Is there a gap in a qubit chain with the moves 010 ↔ 100 and 011 ↔ 110?

Each site of an infinite chain has the states |0⟩, |1⟩, and H = Σhᵢ, where hᵢ acts on 3 consecutive sites as P₁ + 3P₂ + P₃, with orthogonal projectors on
P₁: 3|010⟩ + |100⟩
P₂: |011⟩ − 2|110⟩
P₃: the span of |001⟩, |101⟩
Bound Δ, the infimum of the positive spectrum over all finite defects and domain walls between zero-energy states.

All bounds are rounded outwards (lower ones down, upper ones up). The percentage width comes from the printed bounds, as does the percentage after “at least”, which is rounded down.

The moves conserve the count N(1). Up to period 3, the repeating patterns on which no term acts are 0 and 1.

Upper bounds. H maps a finite defect in such patterns only to other shapes and positions of it, and any positive level among these is at least Δ (z is the Bloch phase per step, tried at ±1). A search of hundreds of defects for low levels gave these examples:
- …111 0 111… only hops, in steps of 2. On it 5H = 20 − 6z − 6z⁻¹. At z = 1 this is 8/5.
- …000 1 000… only hops, in steps of 1. On it 10H = 20 + 3z + 3z⁻¹. At z = −1 this is 7/5.
- …000 111… reaches more than 1000 shapes. Keeping 3, 10, 40, 200, 1000 of them, always adding the narrowest neighbour (widths up to 4, 6, 8, 10, 12), and minimizing ⟨H²⟩/⟨H⟩, which ignores zero modes, gives Δ ≤ 1.35, 1.221, 1.2032, 1.2012, 1.2010.

On 4 sites, h₁+h₂ splits the strings on which it acts into connected classes:
0001: 1
0010 0100 1000: [[19,3,0], [3,10,3], [0,3,1]]/10, characteristic polynomial (x − 1)(100x² − 200x + 1), eigenvalues (10 − 3√11)/10, 1, (10 + 3√11)/10
0011 0110 1010 1100: [[16,−12,0,0], [−12,30,0,−12], [0,0,19,3], [0,−12,3,25]]/10, characteristic polynomial 50x⁴ − 450x³ + 1341x² − 1559x + 564, eigenvalues 0.658, 1.75, 2.26, 4.33
0101 1001: [[19,3], [3,11]]/10, eigenvalues 1, 2
0111 1101: [[3,−6], [−6,17]]/5, characteristic polynomial 5x² − 20x + 3, eigenvalues (10 − √85)/5, (10 + √85)/5
1011 1110: [[8,−6], [−6,12]]/5, characteristic polynomial 5x² − 20x + 12, eigenvalues (10 − 2√10)/5, (10 + 2√10)/5

On 5 sites, h₁+h₂+h₃ has these lowest classes:
00001: 1
00010 00100 01000 10000: [[19,3,0,0], [3,20,3,0], [0,3,10,3], [0,0,3,1]]/10, characteristic polynomial (x − 1)(50x³ − 200x² + 196x − 1), eigenvalues 0.00513, 1, 1.70, 2.30
00011 00110 01010 01100 10010 10100 11000: [[16,−12,0,0,0,0,0], [−12,40,0,−12,0,0,0], [0,0,28,3,3,0,0], [0,−12,3,31,0,0,−12], [0,0,3,0,20,3,0], [0,0,0,0,3,20,3], [0,0,0,−12,0,3,25]]/10, eigenvalues 0.870, 1.43, 1.77, 2.21, …
00111 01101 10101 11001: [[16,−12,0,0], [−12,40,0,−12], [0,0,29,3], [0,−12,3,35]]/10, characteristic polynomial 250x⁴ − 3000x³ + 12355x² − 20400x + 10804, eigenvalues 1.00, 2.64, 3.12, 5.24
01011 01110 10011 10110 11010 11100: [[25,−12,3,0,0,0], [−12,30,0,0,−12,0], [3,0,17,−12,0,0], [0,0,−12,40,0,−12], [0,−12,0,0,43,3], [0,0,0,−12,3,25]]/10, eigenvalues 0.895, 1.40, 2.14, 3.37, …
01111 11011 11110: [[3,−6,0], [−6,20,−6], [0,−6,12]]/5, characteristic polynomial 25x³ − 175x² + 264x − 36, eigenvalues 0.151, 1.94, 4.91
10111 11101: [[8,−6], [−6,17]]/5, eigenvalues 1, 4

A short certificate, checked exactly, is M = 0.5{h₂,h₃} + 0.5{h₃,h₄} + 0.4{h₁,h₃} + 0.6{h₂,h₄} + {h₁,h₄} + ΣᵢΣ_P aᵢ(P) g(P) Pᵢ ≥ 0, where h = Σg(P) P:
projector | g | a₁, a₂, a₃, a₄ | g − Σa
P₁ | 1 | 0.01, 0.2, −0.8, 0.71 | 0.88
P₂ | 3 | 0.2, 0.75, 0.6, 0.57 | 0.88
P₃ | 1 | 0.1, 0, 0, 0.02 | 0.88
The anticommutators have total weight 1 at each distance up to 3, as in H², and farther terms commute and have products ≥ 0. So the translates of M add up to at most H² − 0.88H, and Δ ≥ 0.88.

Lower bounds. Let εₘ be the least nonzero level of m consecutive terms with open ends. Terms more than 2 apart commute, so their products are ≥ 0, and ‖h‖ ≤ 3. Squaring the block and adding its translates, as Knabe did, then gives Δ ≥ (mεₘ − 2² × 3)/(m − 2), which no length below makes positive. More flexibly, a semidefinite program makes Σᵢⱼhᵢhⱼ/(m − |i − j|) − γΣhᵢ/m + Y⊗1 − 1⊗Y ≥ 0 on the block, where Y acts on the excited states of m − 1 terms, within each class of strings that they connect. Over all translates Y cancels and only distant products are missing, so H² ≥ γH and Δ ≥ γ.
m | largest matrix | εₘ ≥ | in the class of | unknowns in Y | γ | seconds
3 | 7 | 0.00512 | 00010 | 26 | 0.920 | 0.03
4 | 13 | 0.00513 | 000010 | 85 | 1.131 | 0.06
5 | 24 | 0.00513 | 0000010 | 289 | 1.164 | 0.1
6 | 46 | 0.00513 | 00000010 | 1022 | 1.1929 | 0.4
7 | 86 | 0.00513 | 000000010 | 3722 | 1.1969 | 7
8 | 166 | 0.00513 | 0000000010 | – | not run | 0.06
9 | 314 | 0.00513 | 00000000010 | – | not run | 0.2

What mattered at m = 6. Each version of that inequality is limited by a worst block state (uncertified), whose products at distance 0, 1, … add up to about the best γ, in units of its energy. With Y = 0 it has 32, 56, 6, 5, 1, <1% of its energy on successive terms, whereas Y forces equal shares.
version | % of its energy in the leading parts of h | products by distance | γ
Y = 0 | P₃: 61, P₂: 39 | 1.781, −1.423, −0.574, ≈0, ≈0, ≈0 | none
no products beyond distance 2 | P₃: 98, P₂: 2, the rest: <1 | 1.041, 0.048, −0.166 | 0.923
full | P₃: 94, P₂: 6, the rest: <1 | 1.118, 0.099, −0.250, 0.173, 0.029, 0.024 | 1.1929

So 1.1969 ≤ Δ ≤ 1.2010, a width of 0.34% of the upper bound. The level ε₉ ≤ 0.00514, with 47, 52, 1, ≈0, ≈0, ≈0, ≈0, ≈0, ≈0% of its energy on successive terms, lies at least 99% below Δ: the ends put it inside the bulk gap.